Seven strictly correlated electrons in a Gaussian cloud

In continuous three-dimensional space, seven electrons have a density ρ ∝ exp(−r²). Pairs at distance d repel with w = exp(−d/2)/d. V is the least mean repulsion of any plan, a joint distribution of the 7 positions with density ρ.

Bounds on V are rounded outwards (lower ones down, upper ones up), and percentages come from the printed numbers unless stated otherwise.

A first bound uses only ∫r²ρ = 7·1.5 = 10.5. As Σ_{i<j} d² = 7Σ|r_i|² − |Σr_i|², the mean d² of the 21 pairs is at most (1/3)·10.5 = 3.5, and since w is falling and convex in d², V is at least 21 times w at that d²: V ≥ 4.40.

Upper bounds. The mean number N(r) within r is 1, 2, … at r = 0.620, 0.825, 1.00, 1.18, 1.38, 1.65. Cut ρ into 1400 thin shells of equal weight, deal them into 200 equally likely configurations, optimize each one's angles and rotate it at random. Placing electrons at N(r) = t, 1 + t, 2 + t, … for 0 < t < 1 gives V ≤ 5.9357, the zigzag t, 2 − t, 2 + t, 4 − t, 4 + t, … gives 5.8808, and annealing the deal gives 5.8709 (9 s).

Lower bounds. Suppose w ≥ g = u(r) + u(r′) + Σ_{l≤L} K_l(r, r′) P_l(cos θ) at all radii and mutual angles θ, where each kernel K_l is positive semidefinite. Summed over all pairs and self-pairs, its term is a sum of squared multipole moments, which average at least those of ρ (zero for l > 0). So V ≥ 6∫ρu + ½∬ρρK₀ − ½Σ∫ρK_l(r, r). A semidefinite program finds g in 18 radial splines, and interval arithmetic checks it everywhere, lowering it slightly where needed. Gaps to the best plan are relative to its repulsion:
L | unknowns | V ≥ | gap | time | g at r = r′ = 1.1
0 | 171 | 3.7083 | 37% | 5 s | 0.151
1 | 342 | 5.6315 | 4.1% | 7 s | 0.290 + 0.198 cos θ
2 | 513 | 5.8646 | 0.11% | 7 s | 0.336 + 0.266 cos θ + 0.081 P₂
3 | 684 | 5.8660 | 0.083% | 9 s | 0.341 + 0.275 cos θ + 0.092 P₂ + 0.007 P₃
4 | 855 | no gain | 0.083% | 10 s | 0.341 + 0.276 cos θ + 0.092 P₂ + 0.007 P₃
Terms of g under 0.0005 in size are left out.

So 5.8660 ≤ V ≤ 5.8709. What follows is uncertified. In the best plan, multipole fluctuations account for 3% of the unrounded gap (l = 0), 27% (l = 1), 3% (l = 2) and 11% (l = 3). The rest is any other l, w − g on the plan's pairs, and discretization.

The bound's derivative approximates the Kantorovich potential v = δV/δρ; a trap −v would balance the repulsion. The last three columns are averages over the best plan, for an electron at r and for the count within r:
r | N(r) | ρ | v − v(2.1) | outward force | distance to nearest neighbour | count's variance
0.34 | 0.19 | 1.1 | 2.32 | 1.1 | 1.1 | 0.16
0.51 | 0.60 | 0.97 | 2.10 | 1.4 | 1.1 | 0.24
0.68 | 1.26 | 0.79 | 1.83 | 1.7 | 1.1 | 0.19
0.8 | 1.86 | 0.66 | 1.63 | 1.7 | 1.1 | 0.33
0.92 | 2.53 | 0.54 | 1.42 | 1.7 | 1.2 | 0.84
1 | 2.99 | 0.46 | 1.29 | 1.6 | 1.2 | 0.94
1.1 | 3.57 | 0.37 | 1.13 | 1.6 | 1.2 | 0.50
1.3 | 4.64 | 0.23 | 0.829 | 1.4 | 1.3 | 0.71
1.4 | 5.11 | 0.18 | 0.695 | 1.3 | 1.4 | 0.91
1.6 | 5.86 | 0.097 | 0.454 | 1.1 | 1.5 | 0.32
1.8 | 6.37 | 0.049 | 0.249 | 0.95 | 1.6 | 0.23
2.1 | 6.78 | 0.015 | 0 | 0.73 | 1.7 | 0.17

How closely the rounded series for g follow w at r = r′ = 1.1 (rounded and not yet lowered, they can slightly exceed it):
θ | w | L = 1 | L = 2 | L = 4
15° | 3.017 | 0.481 | 0.666 | 0.696
30° | 1.321 | 0.461 | 0.617 | 0.640
45° | 0.780 | 0.430 | 0.544 | 0.558
60° | 0.524 | 0.389 | 0.459 | 0.464
75° | 0.382 | 0.341 | 0.372 | 0.373
90° | 0.295 | 0.290 | 0.296 | 0.295
105° | 0.239 | 0.239 | 0.235 | 0.235
120° | 0.202 | 0.191 | 0.193 | 0.195
150° | 0.163 | 0.119 | 0.156 | 0.157
180° | 0.151 | 0.092 | 0.151 | 0.150

Each program's dual is a relaxed pair distribution. In any plan 7 + 2⟨Σ_{i<j} P_l(cos θ)⟩ is a mean square, but these distributions need to keep it nonnegative only for l ≤ L:
l | L = 1 | L = 2 | L = 4 | plan
1 | 0.2 | 0.4 | 0.5 | 0.6
2 | −10 | 0.6 | 0.5 | 0.5
3 | 14 | −0.7 | 0.6 | 1.2
4 | 17 | 24 | 22 | 21
5 | −1.4 | 0.4 | 0.4 | 1.9
6 | 2.9 | 10 | 10 | 8

Some of the plan's configurations, as radii and angles from the outermost, with their repulsion before rounding:
1.7 at 0°, 1.4 at 96°, 1.3 at 94°, 1.1 at 89°, 1.0 at 87°, 0.87 at 178°, 0.27 at 31°: repulsion 5.99
1.9 at 0°, 1.4 at 100°, 1.4 at 100°, 1.0 at 84°, 1.0 at 84°, 0.76 at 175°, 0.40 at 37°: repulsion 5.91
2.3 at 0°, 1.2 at 95°, 1.2 at 94°, 1.1 at 92°, 1.1 at 91°, 0.65 at 179°, 0.48 at 4°: repulsion 5.80
2.1 at 0°, 1.4 at 107°, 1.4 at 107°, 0.96 at 79°, 0.95 at 79°, 0.65 at 170°, 0.54 at 42°: repulsion 5.81
1.8 at 0°, 1.6 at 110°, 1.6 at 109°, 0.83 at 76°, 0.81 at 75°, 0.74 at 170°, 0.60 at 64°: repulsion 5.82